When does the tail 1/r⁴ − 1/r⁵ outside a hard core first bind in four dimensions, ℓ = 0? Pointwise and averaged bounds

Take H = −∇² − g v(r) (ħ = 1, mass ½) in the continuum in four dimensions, with v(r) = 1/r⁴ − 1/r⁵ outside a hard core at r = 1, where the wavefunction vanishes. Bound states with ℓ = 0 appear at g = g₁, g₂, …. Write the radial function at zero energy as f/r², and bound g₁ by iterating from f₀ = 1 − 1/r. Compare the start 1 − 1/r⁴, and the case of ℓ = 1.

Bounds are rounded outwards (lower ones down, upper ones up), and Temple's parameter ρ is rounded down. Errors and gaps come from the printed numbers.

Let h = Gf be the bounded solution of −h″ + h′/r = v f with h(1) = 0. G has a positive kernel and eigenvalues 1/gⱼ, so g₁ lies between the extremes of f/Gf for any positive f (Collatz–Wielandt). Put fₙ₊₁ = Gfₙ.

v f₀ = 1/r⁴ − 2/r⁵ + 1/r⁶
f₁ = 1/30 − 1/(8r²) + 2/(15r³) − 1/(24r⁴)
f₀/f₁ has an interior minimum just above 27.2 at r ≈ 4.7, and has its maximum, from the slopes, 1/(1/60) = 60 at r = 1.
v f₁ = 1/(30r⁴) − 1/(30r⁵) − 1/(8r⁶) + 31/(120r⁷) − 7/(40r⁸) + 1/(24r⁹)
f₂ = 137/120960 − 1/(240r²) + 1/(450r³) + 1/(192r⁴) − 31/(4200r⁵) + 7/(1920r⁶) − 1/(1512r⁷)
f₁/f₂ has an interior minimum just above 29.4 at r ≈ 39, and has its maximum, from the slopes, (1/60)/(149/302400) = 5040/149 ≈ 33.826 at r = 1. Then f₃ and f₄ are found in the same way, but not written out.

G is symmetric, so aᵢ₊ⱼ = ∫₁^∞ v fᵢ fⱼ dr/r depends only on i + j, and each aₖ/aₖ₊₁ is a Rayleigh quotient above g₁.
a₀ = 1/4 − 3/5 + 1/2 − 1/7 = 1/140 ≈ 0.007142857
a₁ = 1/120 − 1/75 − 11/720 + 23/420 − 13/240 + 13/540 − 1/240 = 17/75600 ≈ 0.0002248677, a₀/a₁ = 540/17 ≈ 31.76471
a₂ = 37379/5189184000 ≈ 7.203252×10⁻⁶, a₁/a₂ = 1166880/37379 ≈ 31.21753
a₃ ≈ 2.3170313×10⁻⁷, a₂/a₃ = 37678032/1211969 ≈ 31.08828
a₄ ≈ 7.4613512×10⁻⁹, a₃/a₄ ≈ 31.05378

Temple's inequality needs a number ρ ≤ g₂. Here Tr G = ∫₁^∞ r v (1 − 1/r²) dr/2 = 7/120 ≈ 0.058333, so g₁ ≤ a₁/a₂ ≤ 31.22 gives g₂ ≥ 1/(7/120 − 1/31.22) ≥ 38. Likewise Tr G² = 13/11200 ≈ 0.0011607 gives g₂ ≥ 86.1. With ρ = 86.1, g₁ ≥ (ρaₖ₊₁ − aₖ)/(ρaₖ₊₂ − aₖ₊₁) if the numerator is positive, and k = 0 gives about 0.0122183/0.000395332. The row for fₙ gives the extremes of fₙ₋₁/fₙ, and then Temple's lower and Rayleigh's upper bound from the unrounded moments up to a₂ₙ, each pair with its relative gap.

iterate | least ratio | greatest | gap/g₁ | Temple | Rayleigh | gap/g₁
f₁ | 27.2 | 60.0 | 106% | 30.90 | 31.22 | 1.0%
f₂ | 29.4 | 33.9 | 14% | 31.0343 | 31.054 | 0.063%
f₃ | 30.43 | 31.66 | 4.0% | 31.03969 | 31.0413 | 0.0052%
f₄ | 30.84 | 31.21 | 1.2% | 31.040080 | 31.040215 | 0.00043%

A validated node count gives 31.0401156 < g₁ < 31.0401157, and g₂ ≈ 105.5. Measured from the middle of that interval, the last step divided the least ratio's error by 3.0 and Rayleigh's by 12. Knowing g₂ ≥ 105 would raise Temple's bound at f₂ to 31.03928, and cut its error from 0.019% to 0.0027%.

Starting instead from f₀ = 1 − 1/r⁴:
v f₀ = 1/r⁴ − 1/r⁵ − 1/r⁸ + 1/r⁹
f₁ = 269/5040 − 1/(8r²) + 1/(15r³) + 1/(48r⁶) − 1/(63r⁷)
f₀/f₁ has its minimum 1/(269/5040) = 5040/269 ≈ 18.736 at r = ∞, and has its maximum, from the slopes, 4/(13/360) = 1440/13 ≈ 110.77 at r = 1. Indeed f₀ − (5040/269)f₁ = z²(1 − z)(630 + 294z + 25z² + 25z³ − 80z⁴)/269 ≥ 0, with z = 1/r.
v f₁ = 269/(5040r⁴) − 269/(5040r⁵) − 1/(8r⁶) + 23/(120r⁷) − 1/(15r⁸) + 1/(48r¹⁰) − 37/(1008r¹¹) + 1/(63r¹²)
f₂ = 16081/7983360 − 269/(40320r²) + 269/(75600r³) + 1/(192r⁴) − 23/(4200r⁵) + 1/(720r⁶) − 1/(3840r⁸) + 37/(99792r⁹) − 1/(7560r¹⁰)
f₁/f₂ has its minimum (269/5040)/(16081/7983360) = 426096/16081 ≈ 26.497 at r = ∞, and has its maximum, from the slopes, (13/360)/(3167/3326400) = 120120/3167 ≈ 37.929 at r = 1.
a₀ = 1/4 − 1/5 − 1/4 + 2/9 + 1/12 − 1/13 = 67/2340 ≈ 0.02863248
a₁ = 16147/19958400 ≈ 0.0008090328, a₀/a₁ = 110880/3133 ≈ 35.39100
a₂ ≈ 0.00002520189, a₁/a₂ ≈ 32.10207
So a₁/a₂ gives g₁ ≤ 32.2, an error of 3.7% instead of 0.58%, and f₁/f₂ lies between 26.4 and 38.0, a gap of 37% instead of 14%.

For ℓ = 1, the radial function is f/r³, −h″ + 3h′/r = v f with h(1) = 0, and aᵢ₊ⱼ = ∫₁^∞ v fᵢ fⱼ dr/r³. From f₀ = 1 − 1/r:
v f₀ = 1/r⁴ − 2/r⁵ + 1/r⁶
f₁ = 13/672 − 1/(12r²) + 2/(21r³) − 1/(32r⁴)
f₀/f₁ has an interior minimum just above 47.7 at r ≈ 5.8, and has its maximum, from the slopes, 1/(1/168) = 168 at r = 1.
v f₁ = 13/(672r⁴) − 13/(672r⁵) − 1/(12r⁶) + 5/(28r⁷) − 85/(672r⁸) + 1/(32r⁹)
f₂ = 73/206976 − 13/(8064r²) + 13/(14112r³) + 1/(384r⁴) − 1/(252r⁵) + 17/(8064r⁶) − 1/(2464r⁷)
f₁/f₂ has its minimum (13/672)/(73/206976) = 4004/73 ≈ 54.849 at r = ∞, and has its maximum, from the slopes, (1/168)/(1/12936) = 77 at r = 1.
a₀ = 1/6 − 3/7 + 3/8 − 1/9 = 1/504 ≈ 0.001984127
a₁ = 13/4032 − 13/2352 − 43/5376 + 11/378 − 41/1344 + 53/3696 − 1/384 = 107/3725568 ≈ 0.00002872045, a₀/a₁ = 7392/107 ≈ 69.08411
a₂ = 493/1130088960 ≈ 4.362488×10⁻⁷, a₁/a₂ = 97370/1479 ≈ 65.83502
a₃ ≈ 6.7293833×10⁻⁹, a₂/a₃ = 131193216/2023729 ≈ 64.82746
a₄ ≈ 1.0437679×10⁻¹⁰, a₃/a₄ = 481647502/7470643 ≈ 64.47203
Tr G² = 127/423360 ≈ 0.00029998 and g₁ ≤ a₁/a₂ ≤ 65.84 allow ρ = 120. Temple's quotient at f₂ is about (3.71277×10⁻⁷)/(5.79583×10⁻⁹), so the moments give 64.05 ≤ g₁ ≤ 64.48, while f₁/f₂ lies between 54.8 and 77.0. These gaps are 0.67% and 35% of the node count's g₁ ≈ 64.26.